Chiral two-photon Rabi model with a Stark term: third level of a sector

A doublet (σz = ±1, σ₊ = σ₋† = |↑⟩⟨↓|) couples to untruncated oscillators a and b. In units of a's quantum,
H = a†a + b†b + 0.5σz + 0.1σz a†a + 0.1(a²σ₊ + a†²σ₋) + 0.1(b†²σ₊ + b²σ₋).
Enclose the third-lowest eigenvalue E among the states that H connects to |0,1,↓⟩ (no quanta in a, one in b).

Bounds are rounded outwards (lower ones down, upper ones up). Gaps and percentage errors come from the printed numbers.

a²σ₊ annihilates |0,1,↓⟩, and b†²σ₊ and a†²σ₋ alternately generate |0,1,↓⟩, |0,3,↑⟩, |2,3,↓⟩, |2,5,↑⟩, |4,5,↓⟩, …. In this chain d(n) = ⟨n|H|n⟩ and β(n) = ⟨n−1|H|n⟩², counting sites from 0.
|2j,2j+1,↓⟩: d(2j) = 2j + (2j+1) − 0.5 − 0.1(2j) = 3.8j + 0.5, β(2j) = 0.01(2j)(2j−1).
|2j,2j+3,↑⟩: d(2j+1) = 2j + (2j+3) + 0.5 + 0.1(2j) = 4.2j + 3.5, β(2j+1) = 0.01(2j+3)(2j+2).
Thus d = 0.5, 3.5, 4.3, 7.7, 8.1, 11.9, 11.9, 16.1, … and β = 0, 0.06, 0.02, 0.2, 0.12, 0.42, 0.3, 0.72, ….

For any weight q > 0, a link can lower the energy by at most qψ(n)² + (β/q)ψ(n−1)², by a completed square. So H ≥ diag R, with R(n) = d(n) − q(n) − β(n+1)/q(n+1) and q(0) = 0. For the tail, q(2j) = 0.625(2j) and q(2j+1) = 0.625(2j+3) give
R(2j) = 3.8j + 0.5 − 0.625(2j) − 0.016(2j+2) = 2.518j + 0.468,
R(2j+1) = 4.2j + 3.5 − 0.625(2j+3) − 0.016(2j+1) = 2.918j + 1.609.
Beyond site 5, R(n) ≥ R(6) = 8.022 ≥ x = 4.267, so there the pivots of H − x, eliminated inwards by p(n) = d(n) − x − β(n+1)/p(n+1), are at least q(n). From q(6) = 3.75, rounding down:
p(5): 7.633 − 0.3/3.75 → 7.553
p(4): 3.833 − 0.42/7.553 → 3.777
p(3): 3.433 − 0.12/3.777 → 3.401
p(2): 0.033 − 0.2/3.401 → −0.026
p(1): −0.767 + 0.02/0.026 → 0.002
p(0): −3.767 − 0.06/0.002 → −33.767
With two negative pivots, Sylvester's law of inertia allows at most two levels below x, so E ≥ 4.267.

Cutting the chain after site 5 can only raise each level (Ritz). At x = 4.269, rounding up:
p(5): 7.631 → 7.631
p(4): 3.831 − 0.42/7.631 → 3.776
p(3): 3.431 − 0.12/3.776 → 3.4
p(2): 0.031 − 0.2/3.4 → −0.027
p(1): −0.769 + 0.02/0.027 → −0.028
p(0): −3.769 + 0.06/0.028 → −1.626
Three are negative, so E < 4.269.

Likewise, with more digits and enough sites to converge, for levels 1 to 4:
level | uncoupled | lower | upper
1 | 0.5 | 0.4800 | 0.4801
2 | 3.5 | 3.4936 | 3.4937
3 | 4.3 | 4.2677 | 4.2678
4 | 7.7 | 7.5158 | 7.5159
Levels 2 and 3 stay at least 0.774 apart.

Levels 2 to 4 have the mean spacing D ≈ 2.01. Each row is a separate certificate, whose pivots keep more digits than the worked ones.
last site kept | lower (pivots) | upper (chain cut there) | gap/D | time
2 | 4.262 | 4.325 | 0.031 | 3 ms
3 | 4.26751 | 4.26831 | 4.0e-4 | 3 ms
4 | 4.267779 | 4.267793 | 7.0e-6 | 4 ms
5 | 4.267784779 | 4.267784860 | 4.0e-8 | 4 ms

The uncertified eigenvector's largest weights are 95.0% on |2,3,↓⟩ and 3.4% on |0,3,↑⟩, with ⟨a†a⟩ ≈ 1.93, ⟨b†b⟩ ≈ 3.03 and ⟨σz⟩ ≈ −0.900. Second-order perturbation theory about site 2 gives 4.3 + 0.02/0.8 − 0.2/3.4 ≈ 4.26618, which is too low by 0.080% of D.